Lower bounds from spin-reflection positivity for [5]dendralene in the Pariser–Parr–Pople model

The molecule is C₁₀H₁₂, with the SMILES C=CC(=C)C(=C)C(=C)C=C. Its 10 carbons, numbered in that order, have one π orbital each, and the nine bonds are 1–2–3–4, 5–6, 7–8, 9–10, 3–5, 5–7 and 7–9. The Hamiltonian is H = −t Σ hᵢⱼ + U Σ nᵢ↑nᵢ↓ + Σ Vᵢⱼ(nᵢ − 1)(nⱼ − 1), where hᵢⱼ = Σσ (c†ᵢσ cⱼσ + h.c.) hops along a bond. Here t = 2.4 eV and U = 11.26 eV. The geometry is idealized as flat, with bonds of 1.4 Å and 120° angles; 1–2–3–5, 2–3–5–7, 3–5–7–9 and 5–7–9–10 are trans. The last sum has each pair of atoms once. At r Å apart, Vᵢⱼ is Ohno's form U/√(1 + (Ur/14.4)²) rounded to 0.01 eV, which at the shortest distances gives 7.59 eV at 1.40 Å, 5.25 eV at 2.425 Å and 4.68 eV at 2.80 Å.

E(M) is the lowest energy of this finite lattice model with 10 π electrons and Sᶻ = M, that is, with total spin at least M. We certify these energies and the spin gap.

Bounds are rounded outwards (lower ones down, upper ones up), unless marked ≈. Differences and percentages come from the printed numbers, and errors marked < are rounded up.

Atoms 1, 3, 6, 7 and 10 form one sublattice, against five in the other, and we start from half the difference, M = 0. Exchange particles and holes for the down spins, with a sign on one sublattice. A state becomes a 252×252 matrix W, indexed by the occupations a of five up electrons and b of five down holes. H acts as L(W) = TW + WT + D∘W, where T is the spinless hopping, ∘ multiplies entries, and D(a, b) = ½Σᵢⱼ Vᵢⱼ(aᵢ − bᵢ)(aⱼ − bⱼ) with Vᵢᵢ = 11.26 eV. Moving one electron from atom 1 to 2 costs D = 11.26 − 7.59 = 3.67 eV. The matrix V has no eigenvalue below 1.73 eV, so the cross term −a·Vb is minus a Gram matrix.

Replacing a Hermitian W by |W| can't raise that term and changes no other, so some lowest state has W₀ ⪰ 0 (Lieb). If W ≻ 0 and L(W) ⪰ eW, then E(0) tr(W₀W) = tr(W₀L(W)) ≥ e tr(W₀W). This matrix form of Barta's bound needs only 252×252 factorizations for 63,504 amplitudes. The Hückel levels are ±5.2534, ±3.8833, ±2.4000, ±1.4833 and ±1.0964 eV. W = 1 has L(W) = 2T, so the lowest five give e ≈ 2×(−14.1164) = −28.2328 eV. The best determinant found gives −18.20754 eV and a converged Lanczos vector −19.92518 eV. Errors below are measured from the latter, as shares of the correlation energy between the two, 1.71764 eV.

The matrix exp(−βT) is a projected spin-density-wave state, and multiplying its entries by exp(−gD), a Jastrow factor, keeps it positive (β and g are in 1/eV). With tr W² = 1 and δ = 10⁻⁷ added to the diagonal, the largest e and the Rayleigh quotient bracket E(0) (a dash is below −100):

β | g = 0 | g = 0.02 | g = 0.05 | g = 0.07 | g = 0.1
0.3 | [−27.4, −17.4] | [−22.1, −17.2] | [−21.6, −16.7] | [−21.9, −16.2] | [−22.4, −15.4]
0.5 | [–, −18.7] | [−61, −18.9] | [−22.4, −18.95] | [−20.68, −18.8] | [−21.4, −18.4]
0.7 | [–, −18.7] | [−100, −19.15] | [−37, −19.51] | [−22.6, −19.57] | [−21.4, −19.44]
1.5 | [–, −18.0] | [–, −18.7] | [−65, −19.40] | [−45, −19.66] | [−30, −19.78]
3 | [–, −17.9] | [–, −18.6] | [−100, −19.31] | [−79, −19.59] | [−61, −19.75]
10 | [–, −17.9] | [–, −18.6] | [–, −19.31] | [–, −19.59] | [–, −19.74]

The best lower bound here, at β = 0.5 and g = 0.07, errs by 44%, and the best upper bound, at β = 1.5 and g = 0.1, by 8.5%. The latter state's own lower bound is worse than that of W = 1. Lanczos vectors grown from W = 1 needn't be positive, so δ is tuned for their lower bounds.

steps | least eigenvalue of W | δ | E(0) ≥ | error | E(0) ≤ | error
4 | −0.04 | 0.1 | −23.11 | 185% | −16.230 | 215%
8 | −0.009 | 0.1 | −21.38 | 85% | −19.657 | 16%
12 | −0.003 | 0.03 | −21.55 | 95% | −19.9207 | 0.26%
16 | −10⁻⁴ | 0.001 | −20.28 | 21% | −19.92507 | 0.0064%
24 | −4×10⁻⁶ | 3×10⁻⁵ | −20.001 | 4.4% | −19.92518 | <0.0006%

After 69 Lanczos steps, W's eigenvalues begin 0.906, 0.251, 0.185, 0.165 and 0.134, and two of the 252 are below 10⁻⁷. With δ = 10⁻⁹ it proves −19.92519 ≤ E(0) ≤ −19.92518 eV, in 0.6 s. Other sectors go the same way.

M | size of W | free electrons | E(M) ≥ | E(M) ≤ | E(M) − E(M − 1)
0 | 252 | −28.2328 | −19.9252 | −19.9251 | –
1 | 210 | −26.0400 | −18.2139 | −18.2138 | [1.7112, 1.7114]
2 | 120 | −23.0734 | −16.0588 | −16.0587 | [2.1550, 2.1552]
3 | 45 | −18.2734 | −12.8004 | −12.8003 | [3.2583, 3.2585]
4 | 10 | −10.5068 | −7.2527 | −7.2526 | [5.5476, 5.5478]
5 | 1 | 0.0000 | 0.0000 | 0.0000 | [7.2526, 7.2527]

So the ground state is a singlet, and the lowest state of higher spin is 1.7112 to 1.7114 eV above it, against 2.1928 eV for free electrons.